Quantum Max Cut on a graph with 7 vertices and 10 edges

On 7 qubits, hᵢⱼ = (1 − SWAPᵢⱼ)/2 projects on a singlet. Bound the top eigenvalue λ of Σ hᵢⱼ over the 10 edges 1–2, 1–6, 2–3, 2–7, 3–4, 4–5, 4–6, 4–7, 5–6, 6–7.

Bounds are rounded outwards (lower ones down, upper ones up). Percentages come from the printed bounds, and the share of λ that the matching achieves is rounded down.

Any state's score bounds λ from below. A maximum cut, {1,3,5,7} | {2,4,6}, misses 4–6, and scores 9/2 as a product state. Singlets on the matching 2–7, 3–4, 5–6 leave 1/4 on the other edges, and score 3 + 7/4 = 4.75.

From above, a star of d edges has Σh ≤ (d+1)/2, so the positive parts of 2⟨h⟩ − 1 form a fractional matching. Its dual, yᵢ + yⱼ ≥ 1 with y = 1 on {2,4,6} (0 elsewhere), gives λ ≤ (10 + 3)/2 = 6.5.

Squares of Hermitian operators are nonnegative, and expand by h² = h and {hᵢⱼ, hᵢₖ} = (hᵢⱼ + hᵢₖ − hⱼₖ)/2. Images are under (1 3)(4 6).
  (2 − (h₁₂ + h₂₃ + h₂₇))² = 4 − 2(h₁₂ + h₂₃ + h₂₇) − 0.5(h₁₃ + h₁₇ + h₃₇), weight 27
  (4 − 2(h₁₆ + h₅₆ + h₆₇) − h₄₆)² = 16 − 7(h₁₆ + h₅₆ + h₆₇) − 4h₄₆ − (h₁₄ + h₄₅ + h₄₇) − 2(h₁₅ + h₁₇ + h₅₇), weight 2, 2 images
  (9 − 5h₁₆ − 2h₄₆ − 4(h₅₆ + h₆₇))² = 81 − 40h₁₆ − 19h₄₆ − 34(h₅₆ + h₆₇) − 5h₁₄ − 10(h₁₅ + h₁₇) − 4(h₄₅ + h₄₇) − 8h₅₇, weight 1, 2 images
The weighted sum is ≥ 0, with constant 27×4 + 2×2×16 + 2×81 = 334. Dropping non-edges, each coefficient of −h should reach 54:
  1–2, 2–3: 27×2 = 54
  1–6, 3–4: 2×7 + 40 = 54
  2–7: 27×2 = 54
  4–5, 5–6: 2×1 + 2×7 + 4 + 34 = 54
  4–6: 2×2×4 + 2×19 = 54
  4–7, 6–7: 2×1 + 2×7 + 4 + 34 = 54
So λ ≤ 334/54 < 6.1852.

Diagonalization certifies 5.94015 ≤ λ ≤ 5.94016. Measured from the lower end, the stars are 9.4% off and these squares 4.1%. At level k of a hierarchy, a semidefinite program finds the best sum of squares of degree-k polynomials in Paulis or swaps:
  Pauli level 1 (13 moments): λ ≤ 8.5001, 43% off
  swap level 1 (70 moments): λ ≤ 5.9758, 0.60% off
  Pauli level 2 (70 moments): λ ≤ 5.9485, 0.14% off
  swap level 2 (127 moments, 0.6 s): λ ≤ 5.94016, <0.001% off

Uncertified ⟨h⟩ at swap level 1 (in brackets, the top eigenstate), for one edge of each symmetry class: 0.65 (0.64) on 1–2, 0.71 (0.71) on 1–6, 0.66 (0.66) on 2–7, 0.64 (0.64) on 4–5, 0.10 (0.08) on 4–6, 0.61 (0.61) on 4–7.

Total spin 7/2 scores 0. For each lower total spin S, the top eigenvalue, and its bound from swap level 1 with ⟨hS²⟩ = S(S+1)⟨h⟩ imposed:
  S = 5/2, irrep [6,1], dimension 7 − 1 = 6: x/2 ≈ 2.707, where x² − 8x + 14 = 0; bound 2.708
  S = 3/2, irrep [5,2], dimension 21 − 7 = 14: 4.730; bound 4.778
  S = 1/2, irrep [4,3], dimension 35 − 21 = 14: 5.940; bound 5.975
Only S = 1/2 has a bound reaching λ.

By the printed squares alone, the matching achieves 4.75/6.1852 ≥ 76.7% of λ.